Ground-state bootstrap of a loop of three Josephson junctions

Superconducting islands 1 and 2 and the ground, 0, are joined by the junctions 1–0, 1–2 (area 0.5, flux phase π) and 2–0. A junction of the default area, 1, has capacitance C and Josephson energy 4, in units of e²/2C. A further capacitance 2C joins each of 1–0 and 2–0. H = 4nᵀc⁻¹n + V, where c is the capacitance matrix in units of C, nⱼ = −i ∂/∂φⱼ counts Cooper pairs, with no cut-off, and
  V = −4 cos φ₁ − 4 cos φ₂ + 2 cos(φ₁ − φ₂).
Bound the ground energy E₀ on both sides.

Bounds, including derived ones, are rounded outwards (lower ones down, upper ones up). Gaps and growth factors come from the printed numbers.

Here c = [3.5, −0.5; −0.5, 3.5], so the charging energy is (7n₁² + 2n₁n₂ + 7n₂²)/6. The ground state is invariant under (φ₁, φ₂) → (−φ₁, −φ₂) and (φ₁, φ₂) → (φ₂, φ₁). For an angle θ, write i[H, θ] = 2κm with [θ, m] = i, and V′ = i[m, V]. The stationarity of m sin tθ is the recursion 2κt⟨m cos tθ m⟩ = ⟨V′ sin tθ⟩ − ½κt³⟨cos tθ⟩. For instance, at t = 1:
  θ = φ₁: κ = 7/6, m = (7n₁ + n₂)/7, V′ = (28 sin φ₁ + 4 sin φ₂ − 12 sin(φ₁ − φ₂))/7
    ⟨m cos θ m⟩ = (168 − 49⟨cos φ₁⟩ − 72⟨cos φ₂⟩ − 168⟨cos 2φ₁⟩ − 24⟨cos(φ₁ + φ₂)⟩ + 24⟨cos(φ₁ − φ₂)⟩ + 72⟨cos(2φ₁ − φ₂)⟩)/196
  θ = φ₁ − φ₂: κ = 2, m = 0.5n₁ − 0.5n₂, V′ = 2 sin φ₁ − 2 sin φ₂ − 2 sin(φ₁ − φ₂)
    ⟨m cos θ m⟩ = −0.25 + 0.25⟨cos φ₁⟩ + 0.25⟨cos φ₂⟩ − 0.25⟨cos(φ₁ − φ₂)⟩ − 0.25⟨cos(2φ₁ − φ₂)⟩ − 0.25⟨cos(φ₁ − 2φ₂)⟩ + 0.25⟨cos(2φ₁ − 2φ₂)⟩

For a real periodic F, H is the local energy ε = (H exp F)/exp F plus a positive form in the operators ∂ⱼ − ∂ⱼF. Take
  F = 1.1 cos φ₁ + 1.1 cos φ₂ − 0.35 cos(φ₁ − φ₂)
  ∂₁F = −1.1 sin φ₁ + 0.35 sin(φ₁ − φ₂)
  ∂₂F = −1.1 sin φ₂ − 0.35 sin(φ₁ − φ₂)
  ε = (−1841 − 2798 cos φ₁ − 2798 cos φ₂ + 847 cos 2φ₁ + 242 cos(φ₁ + φ₂) + 1318 cos(φ₁ − φ₂) + 847 cos 2φ₂ − 462 cos(2φ₁ − φ₂) − 462 cos(φ₁ − 2φ₂) + 147 cos(2φ₁ − 2φ₂))/1200
A sum of squares proves ε ≥ −4.22, so E₀ ≥ −4.22. With more harmonics,
  F = 1.37 cos φ₁ + 1.37 cos φ₂ − 0.07 cos 2φ₁ − 0.4 cos(φ₁ − φ₂) − 0.07 cos 2φ₂ + 0.02 cos(2φ₁ − φ₂) + 0.02 cos(φ₁ − 2φ₂)
  ε = (−284958 − 191980 cos φ₁ − 191980 cos φ₂ + 89443 cos 2φ₁ + 23914 cos(φ₁ + φ₂) + 92214 cos(φ₁ − φ₂) + 89443 cos 2φ₂ − 26852 cos 3φ₁ − 3556 cos(2φ₁ + φ₂) − 49524 cos(2φ₁ − φ₂) − 3556 cos(φ₁ + 2φ₂) − 49524 cos(φ₁ − 2φ₂) − 26852 cos 3φ₂ + 1372 cos 4φ₁ + 13844 cos(3φ₁ − φ₂) + 392 cos(2φ₁ + 2φ₂) + 24288 cos(2φ₁ − 2φ₂) + 13844 cos(φ₁ − 3φ₂) + 1372 cos 4φ₂ − 728 cos(4φ₁ − φ₂) − 3160 cos(3φ₁ − 2φ₂) − 3160 cos(2φ₁ − 3φ₂) − 728 cos(φ₁ − 4φ₂) + 124 cos(4φ₁ − 2φ₂) + 184 cos(3φ₁ − 3φ₂) + 124 cos(2φ₁ − 4φ₂))/120000
Now ε ≥ −4.06, so E₀ ≥ −4.06.

At level L, an operator O combines products of up to L of V's exponentials, and of up to L − 1 with one nⱼ. Every state has ⟨O†O⟩ ≥ 0, and the ground state is stationary and has ⟨O†[H, O]⟩ ≥ 0 too. The least and greatest ⟨H⟩ that they allow bound E₀, by exactly checked semidefinite duals. The gap is from the lower bound to the best trial energy, relative to the zero-point energy, E₀ − min V ≈ 2.06.

L | operators | lower, from ⟨O†O⟩ alone | lower | upper | gap | seconds
1 | 9 | −4.25 | −4.17 | none | 0.11 | 0.1
2 | 33 | −3.966 | −3.9437 | −3.38 | 0.0027 | 0.3
3 | 75 | −3.9442 | −3.938158 | −3.863 | 1.1×10⁻⁵ | 2

Trial states give E₀ ≤ −3.871 (a product state) and E₀ ≤ −3.938135 (all |nⱼ| ≤ 15). With constraints left out at level 2:

restriction | lower | distance from the best trial energy grows by
no exponential multiplies an nⱼ | −3.999 | ×11
⟨O†[H, O]⟩ ≥ 0 only at level 1, stationarity kept | −3.965 | ×4.8
no product of two exponentials | −3.978 | ×7.2
no new operator uses φ₁ or φ₂ | −4.08 | ×25
no new operator uses φ₁ − φ₂ | −3.951 | ×2.3

The constraints bound other means too. The last two columns are uncertified.

mean of | certified at level 2, with ⟨H⟩ ≤ the trial energy | an optimum of ⟨O†O⟩ ≥ 0 at level 1 | product state
cos φ₁ | [0.729, 0.741] | 0.72 | 0.75
cos(φ₁ − φ₂) | [0.446, 0.467] | 0.38 | 0.57
n₁² | [0.417, 0.439] | 0.33 | 0.44
n₁n₂ | [0.0826, 0.0885] | 0.066 | 0 within 10⁻⁴

The mean of 2 cos(φ₁ − φ₂) is provably positive, so that term is frustrated. O = −sin φ₁ + sin φ₂ − 0.2 sin(φ₁ − φ₂) has zero mean, ⟨O[H, O]⟩ ≤ 1.728 and ⟨O²⟩ ≥ 1.116, so E₁ − E₀ ≤ 1.549 (diagonalization gives 1.373). With a flux phase of 0 on junction 1–2 instead, level 2 and a trial state put E₀ in [−6.5494, −6.5462], lower by at least 2.60. With a flux phase of π/2 on junction 1–2 instead, level 2 and a trial state put E₀ in [−5.6263, −5.6232], lower by at least 1.68.